A Jastrow factor for the transverse-field Ising model on an infinite decorated chain of three sites per cell

Each site has a spin ½ with Pauli matrices X, Y, Z, and a string is a product of these. H is the sum of h over all shifts of the site numbers by multiples of 3. Enclose the ground-state energy per cell, e₀, for
  (a) h = −Z₁Z₂ − Z₁Z₃ − Z₂Z₄ − Z₃Z₆ − X₁ − X₂ − 2X₃
  (b) h = 3Z₁Z₂ + 2Z₁Z₃ + Z₂Z₄ + Z₃Z₆ − X₁ − X₂ − 5X₃
  (c) h = −Z₁Z₂ + Z₁Z₃ − Z₂Z₄ + Z₃Z₆ − 3X₁ − X₂ − 4X₃

Bounds are rounded outwards (lower ones down, upper ones up). Percentages come from the rounded numbers as printed.

(a) Call a bond broken if its ZZ term is positive, and let ψ be the product of a factor x for each broken bond. No off-diagonal element of H is positive, so the least value of Hψ/ψ is a lower bound (Barta). Flipping a spin multiplies ψ by x for each of its bonds that breaks, and by 1/x for each that heals. Divide the size of each ZZ coupling into shares for its first and second site. Then Hψ/ψ is a sum over sites of a field term, the coefficient of X times those factors, and a bond term, the shares of the broken bonds minus those of the others. Each site can be minimized separately. Take
bond | x | shares of its two sites
1–2 | 2/3 | 1/2, 1/2
1–3 | 4/5 | 1/4, 3/4
2–4 | 2/3 | 1/2, 1/2
3–6 | 3/4 | 1/2, 1/2
Each line names a site's bonds, up to shifts, and gives its field term plus its bond term for every pattern, in binary order with 1 for broken (00, 01, 10, 11 for two bonds):
  site 1 (2–4, 1–2, 1–3), x = (2/3, 2/3, 4/5), shares (1/2, 1/2, 1/4): −16/45 − 5/4, −5/9 − 3/4, −4/5 − 1/4, −5/4 + 1/4, −4/5 − 1/4, −5/4 + 1/4, −9/5 + 3/4, −45/16 + 5/4; least −289/180
  site 2 (1–2, 2–4), x = (2/3, 2/3), shares (1/2, 1/2): −4/9 − 1, −1, −1, −9/4 + 1; least −13/9
  site 3 (3–6, 1–3, 3–6), x = (3/4, 4/5, 3/4), shares (1/2, 3/4, 1/2): −9/10 − 7/4, −8/5 − 3/4, −45/32 − 1/4, −5/2 + 3/4, −8/5 − 3/4, −128/45 + 1/4, −5/2 + 3/4, −40/9 + 7/4; least −97/36
So e₀ ≥ −289/180 − 13/9 − 97/36 = −517/90 ≥ −5.7445.

For an upper bound, take these blocks side by side (unnormalized, with Z = 1 on ↑), repeated every three sites:
  5|↑⟩ + |↓⟩ on site 1, with ⟨X₁⟩ = 5/13, ⟨Z₁⟩ = 12/13
  4|↑⟩ + |↓⟩ on site 2, with ⟨X₂⟩ = 8/17, ⟨Z₂⟩ = 15/17
  3|↑⟩ + |↓⟩ on site 3, with ⟨X₃⟩ = 3/5, ⟨Z₃⟩ = 4/5
A term's mean is the product of its parts' means in the blocks. This gives ⟨h⟩ = −(12/13)·(15/17) − (12/13)·(4/5) − (15/17)·(12/13) − (4/5)·(4/5) − 5/13 − 8/17 − 2·(3/5) ≤ −5.0626.

Hence −5.7445 ≤ e₀ ≤ −5.0626, a gap of 13% of the trial energy's depth below the spectrum's mean (at 0). A ring of 12 sites gives −5.109 (uncertified).

(b) Take
bond | x | shares of its two sites
1–2 | 1/2 | 3/2, 3/2
1–3 | 3/4 | 0, 2
2–4 | 3/5 | 1/4, 3/4
3–6 | 7/8 | 1/2, 1/2
The site terms are
  site 1 (2–4, 1–2, 1–3), x = (3/5, 1/2, 3/4), shares (3/4, 3/2, 0): −9/40 − 9/4, −2/5 − 9/4, −9/10 + 3/4, −8/5 + 3/4, −5/8 − 3/4, −10/9 − 3/4, −5/2 + 9/4, −40/9 + 9/4; least −53/20
  site 2 (1–2, 2–4), x = (1/2, 3/5), shares (3/2, 1/4): −3/10 − 7/4, −5/6 − 5/4, −6/5 + 5/4, −10/3 + 7/4; least −25/12
  site 3 (3–6, 1–3, 3–6), x = (7/8, 3/4, 7/8), shares (1/2, 2, 1/2): −735/256 − 3, −15/4 − 2, −245/48 + 1, −20/3 + 2, −15/4 − 2, −240/49 − 1, −20/3 + 2, −1280/147 + 3; least −289/49
So e₀ ≥ −53/20 − 25/12 − 289/49 = −7814/735 ≥ −10.6313.

For an upper bound, take these blocks side by side, repeated every three sites:
  |↑↑⟩ + 7|↓↑⟩ + |↓↓⟩ on sites 1 and 2, with ⟨X₁⟩ = ⟨X₂⟩ = 14/51, ⟨Z₁⟩ = −49/51, ⟨Z₂⟩ = 49/51, ⟨Z₁Z₂⟩ = −47/51
  4|↑⟩ + 3|↓⟩ on site 3, with ⟨X₃⟩ = 24/25, ⟨Z₃⟩ = 7/25
This gives ⟨h⟩ = 3·(−47/51) + 2·(−49/51)·(7/25) + (49/51)·(−49/51) + (7/25)·(7/25) − 14/51 − 14/51 − 5·(24/25) ≤ −9.4964.

Hence −10.6313 ≤ e₀ ≤ −9.4964, a gap of 12% of the trial energy's depth below the spectrum's mean (at 0). A ring of 12 sites gives −9.581.

(c) Take
bond | x | shares of its two sites
1–2 | 4/5 | 3/4, 1/4
1–3 | 7/8 | 1/4, 3/4
2–4 | 4/5 | 1/4, 3/4
3–6 | 7/8 | 1/2, 1/2
The site terms are
  site 1 (2–4, 1–2, 1–3), x = (4/5, 4/5, 7/8), shares (3/4, 3/4, 1/4): −42/25 − 7/4, −384/175 − 5/4, −21/8 − 1/4, −24/7 + 1/4, −21/8 − 1/4, −24/7 + 1/4, −525/128 + 5/4, −75/14 + 7/4; least −101/28
  site 2 (1–2, 2–4), x = (4/5, 4/5), shares (1/4, 1/4): −16/25 − 1/2, −1, −1, −25/16 + 1/2; least −57/50
  site 3 (3–6, 1–3, 3–6), x = (7/8, 7/8, 7/8), shares (1/2, 3/4, 1/2): −343/128 − 7/4, −7/2 − 3/4, −7/2 − 1/4, −32/7 + 3/4, −7/2 − 3/4, −32/7 + 1/4, −32/7 + 3/4, −2048/343 + 7/4; least −567/128
So e₀ ≥ −101/28 − 57/50 − 567/128 ≥ −9.1769.

For an upper bound, start from the state with X₁ = X₂ = X₃ = 1, repeated every three sites. With c = cos θ and s = sin θ, U = exp(iθG/2) has U†PU = cP + i·sPG if P anticommutes with G. Apply U, with all its repeats, in turn for
  G = Z₂Y₄, c₁ = 24/25, s₁ = 7/25
  G = Z₁Y₂, c₂ = 24/25, s₂ = 7/25
Only products of the fixed strings have nonzero means in the starting state, so ⟨Z₁Z₂⟩ = c₁s₂ = 168/625, ⟨Z₁Z₃⟩ = ⟨Z₃Z₆⟩ = 0, ⟨Z₂Z₄⟩ = s₁c₂ = 168/625, ⟨X₁⟩ = ⟨X₂⟩ = c₁c₂ = 576/625, ⟨X₃⟩ = 1. This gives ⟨h⟩ = −168/625 − 168/625 − 3·(576/625) − 576/625 − 4 = −8.224.

Hence −9.1769 ≤ e₀ ≤ −8.224, a gap of 12% of the trial energy's depth below the spectrum's mean (at 0). A ring of 12 sites gives −8.396.